What does it cost to align the spins of W⁵²⁺?

W⁵²⁺ (titanium-like tungsten) has 22 electrons and a fixed nucleus, with H = Σᵢ(−½∇ᵢ² − 74/rᵢ) + W (continuum, nonrelativistic, atomic units), where W sums 1/rᵢⱼ over 231 pairs. Bound the lowest energy E(S) at total spin S = 0, 2, 3, 5, 6, 7, 8, 10 and 11, and compare it with the ground state's, E₀.

Bounds, including those on the percentage cost of full polarization, are rounded outwards (lower ones down, upper ones up). Gaps and percentages come from the printed numbers.

The Hartree–Fock determinant [Ar] 3d⁴ ⁵D gives E₀ ≤ −12857. A multiplet of spin S or more has a component with 11 + S electrons up and 11 − S down, which fill levels separately. Without W, shell n holds n² of each at −2738/n²:

S | up, by shell | down, by shell | Σ 1/(2n²) | E(S) ≥
0 | 1 + 4 + 6 | 1 + 4 + 6 | 8/3 | −14603
2 | 1 + 4 + 8 | 1 + 4 + 4 | 8/3 | −14603
3 | 1 + 4 + 9 | 1 + 4 + 3 | 8/3 | −14603
5 | 1 + 4 + 9 + 2 | 1 + 4 + 1 | 377/144 | −14337
6 | 1 + 4 + 9 + 3 | 1 + 4 | 83/32 | −14204
7 | 1 + 4 + 9 + 4 | 1 + 3 | 5/2 | −13690
8 | 1 + 4 + 9 + 5 | 1 + 2 | 77/32 | −13177
10 | 1 + 4 + 9 + 7 | 1 | 71/32 | −12150
11 | 1 + 4 + 9 + 8 | 0 | 7/4 | −9583

This already excludes S ≥ 10 for the ground state. Smearing the 22 electrons to Gaussians of width s lowers their repulsion, and their difference from a screening charge (charges q shaped like exp(−r²/a²)) has a positive Coulomb energy. Dropping that square gives Onsager's inequality W ≥ Σᵢu(rᵢ) − D, with u(r) = maxₛ[Σq erf(r/√(a² + s²))/r − 1/(√(2π)s)] and D = ΣΣqq′/√(π(a² + a′²)). That leaves independent electrons, whose lowest levels we add up. In −½∇² − 74/r + u with no condition on the spin, (q, a) = (1.9, 0.021), (6.7, 0.061), (13.2, 0.17) gives D ≤ 1711.46 and, per electron, the lower bounds 1s² −2493.62, 2s² −515.47, 2p⁶ −501.96, 3s² −198.40, 3p⁶ −192.58, 3d⁴ −182.37, so E₀ ≥ −11311.70 − 1711.46 ≥ −13024.

Refitting the screening for each S, and taking a determinant of that spin, brackets each excitation energy:

S | determinant | E(S) ≤ | E(S) ≥ | E(S) − E₀
0 | [Ar] 3d⁴ | −12856 | −13024 | 0 to 168
2 | [Ar] 3d⁴ | −12857 | −13024 | 0 to 167
3 | [Ne] 3s² 3p⁵ 3d⁵ | −12848 | −13013 | 0 to 176
5 | [Ne] 3s² 3p³ 3d⁵ 4s 4p | −12675 | −12832 | 25 to 349
6 | [Ne] 3s 3p³ 3d⁵ 4s 4p² | −12580 | −12733 | 124 to 444
7 | 1s² 2s² 2p⁵ 3s 3p³ 3d⁵ 4s 4p³ | −12183 | −12325 | 532 to 841
8 | 1s² 2s² 2p⁴ 3s 3p³ 3d⁵ 4s 4p³ 4d | −11775 | −11906 | 951 to 1249
10 | 1s² 2s 2p³ 3s 3p³ 3d⁵ 4s 4p³ 4d³ | −10933 | −11039 | 1818 to 2091
11 | 1s 2s 2p³ 3s 3p³ 3d⁵ 4s 4p³ 4d⁴ | −8503 | −8583 | 4274 to 4521

Here are the certificates for four of these rows. For S = 3, (q, a) = (1.9, 0.021), (6.9, 0.062), (13.1, 0.17) and D ≤ 1731.25 (the unrounded sum of self-energies near 68.6, 306, 403 and cross terms near 226, 164, 564). For S = 5, (q, a) = (1.7, 0.02), (6, 0.057), (9.7, 0.14), (4.5, 0.29) and D ≤ 1647.88 (the unrounded sum of self-energies near 57.6, 252, 268, 27.9 and cross terms near 191, 132, 29.7, 434, 103, 153). For S = 8, (q, a) = (1.7, 0.02), (4.2, 0.056), (8.8, 0.13), (7.3, 0.32) and D ≤ 1405.90 (the unrounded sum of self-energies near 57.6, 126, 238, 66.4 and cross terms near 135, 128, 43.7, 295, 106, 210). For S = 11, (q, a) = (0.95, 0.026), (3.3, 0.06), (8.1, 0.14), (9.6, 0.32) and D ≤ 1094.27 (the unrounded sum of self-energies near 13.8, 72.4, 187, 115 and cross terms near 54.1, 61.0, 32.1, 198, 110, 251). Lower bounds on the filled levels:

subshell | S = 3 | S = 5 | S = 8 | S = 11
1s | 1↑ 1↓ −2492.50 | 1↑ 1↓ −2497.52 | 1↑ 1↓ −2522.71 | 1↑ −2574.69
2s | 1↑ 1↓ −514.33 | 1↑ 1↓ −518.85 | 1↑ 1↓ −533.73 | 1↑ −556.11
2p | 3↑ 3↓ −500.76 | 3↑ 3↓ −505.44 | 3↑ 1↓ −522.35 | 3↑ −548.72
3s | 1↑ 1↓ −197.80 | 1↑ 1↓ −200.66 | 1↑ −206.74 | 1↑ −214.62
3p | 3↑ 2↓ −191.94 | 3↑ −194.97 | 3↑ −201.68 | 3↑ −210.65
3d | 5↑ −181.62 | 5↑ −185.03 | 5↑ −192.84 | 5↑ −202.98
4s | empty | 1↑ −104.78 | 1↑ −106.96 | 1↑ −109.82
4p | empty | 1↑ −102.21 | 3↑ −104.61 | 3↑ −107.80
4d | empty | empty | 1↑ −100.64 | 4↑ −104.04

So E(3) ≥ −11281.62 − 1731.25 ≥ −13013, E(5) ≥ −11183.75 − 1647.88 ≥ −12832, E(8) ≥ −10499.69 − 1405.90 ≥ −11906 and E(11) ≥ −7487.81 − 1094.27 ≥ −8583. As −12832 > −12857, every ground state of W⁵²⁺ has S ≤ 4. S = 3 is not excluded: its determinant is 9 above the best one, but its gap is 165. Between neighbouring rows the bounds prove E(3) < E(5), E(6) < E(7), E(7) < E(8), E(8) < E(10) and E(10) < E(11).

Each gap, split by evaluating the steps in the determinant, against its exchange energy X (uncertified):

S | gap | smearing loss | dropped square | the rest | X | gap/X
0 | 168 | 76 | 90 | 2 | 184 | 0.91
2 | 167 | 75 | 90 | 2 | 185 | 0.90
3 | 165 | 74 | 90 | 1 | 187 | 0.88
5 | 157 | 70 | 86 | 1 | 183 | 0.86
6 | 153 | 67 | 84 | 2 | 183 | 0.84
7 | 142 | 63 | 78 | 1 | 176 | 0.81
8 | 131 | 57 | 72 | 2 | 170 | 0.77
10 | 106 | 46 | 59 | 1 | 163 | 0.65
11 | 80 | 30 | 48 | 2 | 146 | 0.55

From S = 0 to 11 the antiparallel pairs, which no Fermi hole keeps apart, go from 121 to 0, and the smearing loss from 41% to 21% of X. Full polarization costs between 33.2% and 34.8% of the total binding energy.